A Lovász matrix for seven Pauli strings on three qubits

Each site has a spin ½ with Pauli matrices X, Y, Z, and a string is a product of these. Enclose the lowest eigenvalue E₀ of
  (a) H = −2Z₂ − 2Z₁X₂ − 2Z₁Y₂ − 2X₁Z₃ + Z₂Z₃ + 2Z₁X₂X₃ + 2Y₁Z₂Z₃
  (b) H = 3Z₂ − 2Z₁X₂ − Z₁Y₂ + 2X₁Z₃ − 2Z₂Z₃ − 4Z₁X₂X₃ + 3Y₁Z₂Z₃

Bounds are rounded outwards (lower ones down, upper ones up). Percentages come from the rounded numbers as printed.

(a) These terms anticommute:
  Z₂ with Z₁X₂, Z₁Y₂, Z₁X₂X₃
  Z₁X₂ with Z₁Y₂, X₁Z₃, Z₂Z₃
  Z₁Y₂ with X₁Z₃, Z₂Z₃, Z₁X₂X₃
  X₁Z₃ with Y₁Z₂Z₃
  Z₁X₂X₃ with Y₁Z₂Z₃
On any set of mutually anticommuting strings P, Σ⟨P⟩² ≤ 1, because the operator Σ⟨P⟩P has the mean Σ⟨P⟩² and squares to that same number. These inequalities can be added with weights. The weighted sets
  1 × {Z₂, Z₁X₂, Z₁Y₂}
  5 × {Z₂, Z₁Y₂, Z₁X₂X₃}
  2 × {Z₁X₂, Z₁Y₂, X₁Z₃}
  3 × {Z₁X₂, Z₁Y₂, Z₂Z₃}
  1 × {Z₁X₂X₃, Y₁Z₂Z₃}
  4 × {X₁Z₃, Y₁Z₂Z₃}
add up to 6⟨Z₂⟩² + 6⟨Z₁X₂⟩² + 11⟨Z₁Y₂⟩² + 6⟨X₁Z₃⟩² + 3⟨Z₂Z₃⟩² + 6⟨Z₁X₂X₃⟩² + 5⟨Y₁Z₂Z₃⟩² ≤ 16. By Cauchy–Schwarz, with each squared coupling divided by its coefficient in that sum,
  ⟨H⟩² ≤ 16·(4/6 + 4/6 + 4/11 + 4/6 + 1/3 + 4/6 + 4/5) = 3664/55,
so E₀ ≥ −8.1620.

The strings Z₁X₂, Z₂, Z₁X₂X₃, Y₁Z₂Z₃, X₁Z₃ form an odd cycle in which only neighbours anticommute, so such sets need not be optimal. Write H = Σ hₖPₖ, in the order of H's terms. For a real symmetric N ⪰ 0, the operator Σ NₖₗPₖPₗ is a sum of squares, and the entries of anticommuting pairs drop out of it. With Nₖₗ = −3hₖhₗ for commuting pairs, take N =
  [19, 0, 7, −12, 6, −10, 12]
  [0, 13, 7, 2, −6, 12, 12]
  [7, 7, 7, −6, −3, 2, 12]
  [−12, 2, −6, 21, 6, 12, −11]
  [6, −6, −3, 6, 15, −6, −6]
  [−10, 12, 2, 12, −6, 18, 3]
  [12, 12, 12, −11, −6, 3, 21]
It is positive semidefinite, since
  xᵀNx = (1/13)(13x₂ + 7x₃ + 2x₄ − 6x₅ + 12x₆ + 12x₇)² + (1/19)(19x₁ + 7x₃ − 12x₄ + 6x₅ − 10x₆ + 12x₇)² + (1/39767)(161x₃ − 656x₄ − 489x₅ − 192x₆ + 276x₇)² + (1/21)(−5x₄ − 6x₅ − 3x₆ + 3x₇)² + (1/161)(−x₄ − 12x₅ + 7x₆)² + (4/21)(2x₄ + 3x₅)² + (1/3)x₄².
All cross terms cancel in 3H² + Σ NₖₗPₖPₗ = 3·25 + 114. So H² ≤ 63 and E₀ ≥ −3√7 ≥ −7.9373.

For an upper bound, take the state (unnormalized, with Z = 1 on ↑):
  −i|↑↑↑⟩ + (−5 − 5i)|↑↑↓⟩ + (2 + i)|↑↓↑⟩ + (1 − 2i)|↑↓↓⟩ − 2|↓↑↑⟩ + 7|↓↑↓⟩ + (2 + i)|↓↓↑⟩ + (−2 − i)|↓↓↓⟩ on sites 1, 2 and 3, with ⟨Z₂⟩ = 21/31, ⟨X₁Z₃⟩ = 20/31, ⟨Z₁X₂⟩ = 11/31, ⟨Z₁Y₂⟩ = 13/31, ⟨Z₂Z₃⟩ = −47/62, ⟨Y₁Z₂Z₃⟩ = −21/31, ⟨Z₁X₂X₃⟩ = −1/2
This gives ⟨H⟩ = −2·(21/31) − 2·(11/31) − 2·(13/31) − 2·(20/31) − 47/62 + 2·(−1/2) + 2·(−21/31) = −453/62 ≤ −7.3064.

Hence −7.9373 ≤ E₀ ≤ −7.3064, a gap of 8.6% of the trial energy's depth below the spectrum's mean (at 0). Numerically (uncertified) E₀ ≈ −7.3725, so the lower bound has 90% of the slack.

(b) The weighted sets
  3 × {Z₂, Z₁Y₂, Z₁X₂X₃}
  2 × {Z₁X₂, Z₁Y₂, Z₂Z₃}
  1 × {Z₁X₂X₃, Y₁Z₂Z₃}
  2 × {X₁Z₃, Y₁Z₂Z₃}
add up to 3⟨Z₂⟩² + 2⟨Z₁X₂⟩² + 5⟨Z₁Y₂⟩² + 2⟨X₁Z₃⟩² + 2⟨Z₂Z₃⟩² + 4⟨Z₁X₂X₃⟩² + 3⟨Y₁Z₂Z₃⟩² ≤ 8. By Cauchy–Schwarz,
  ⟨H⟩² ≤ 8·(9/3 + 4/2 + 1/5 + 4/2 + 4/2 + 16/4 + 9/3) = 648/5,
so E₀ ≥ −18√10/5 ≥ −11.3842.

With Nₖₗ = −4hₖhₗ for commuting pairs, take N =
  [57, 2, −8, −24, 24, −33, −36]
  [2, 27, 5, −6, 26, −32, 24]
  [−8, 5, 3, 6, 5, 0, 12]
  [−24, −6, 6, 47, 16, 32, 28]
  [24, 26, 5, 16, 61, −32, 24]
  [−33, −32, 0, 32, −32, 59, −2]
  [−36, 24, 12, 28, 24, −2, 56]
It is positive semidefinite, since
  xᵀNx = (1/3)(−8x₁ + 5x₂ + 3x₃ + 6x₄ + 5x₅ + 12x₇)² + (1/2)(−2x₁ + 2x₂ + 2x₄ + 2x₅ − x₆ + 4x₇)² + (1/33)(−6x₁ − 18x₂ + 33x₄ + 4x₅ + 33x₆)² + (1/102)(−56x₁ − 26x₂ − 70x₅ + 51x₆)² + (1/69564)(−120x₁ + 124x₂ + 3x₅)² + (1/14043)(151x₁ + 152x₅)² + (901/1812)x₅².
All cross terms cancel in 4H² + Σ NₖₗPₖPₗ = 4·47 + 310. So H² ≤ 249/2 and E₀ ≥ −√498/2 ≥ −11.1580.

For an upper bound, take the state:
  (2 − i)|↑↑↑⟩ + |↑↑↓⟩ + |↑↓↑⟩ + 5|↑↓↓⟩ + (−2 + i)|↓↑↑⟩ + i|↓↑↓⟩ + (3 − 4i)|↓↓↓⟩ on sites 1, 2 and 3, with ⟨Z₂⟩ = −13/21, ⟨X₁Z₃⟩ = −40/63, ⟨Z₁X₂⟩ = 22/63, ⟨Z₁Y₂⟩ = 8/63, ⟨Z₂Z₃⟩ = 19/21, ⟨Y₁Z₂Z₃⟩ = −2/3, ⟨Z₁X₂X₃⟩ = 2/3
This gives ⟨H⟩ = 3·(−13/21) − 2·(22/63) − 8/63 + 2·(−40/63) − 2·(19/21) − 4·(2/3) + 3·(−2/3) = −73/7 ≤ −10.4285.

Hence −11.1580 ≤ E₀ ≤ −10.4285, a gap of 7.0% of the trial energy's depth below the spectrum's mean (at 0). Numerically E₀ ≈ −10.5090, so the lower bound has 89% of the slack.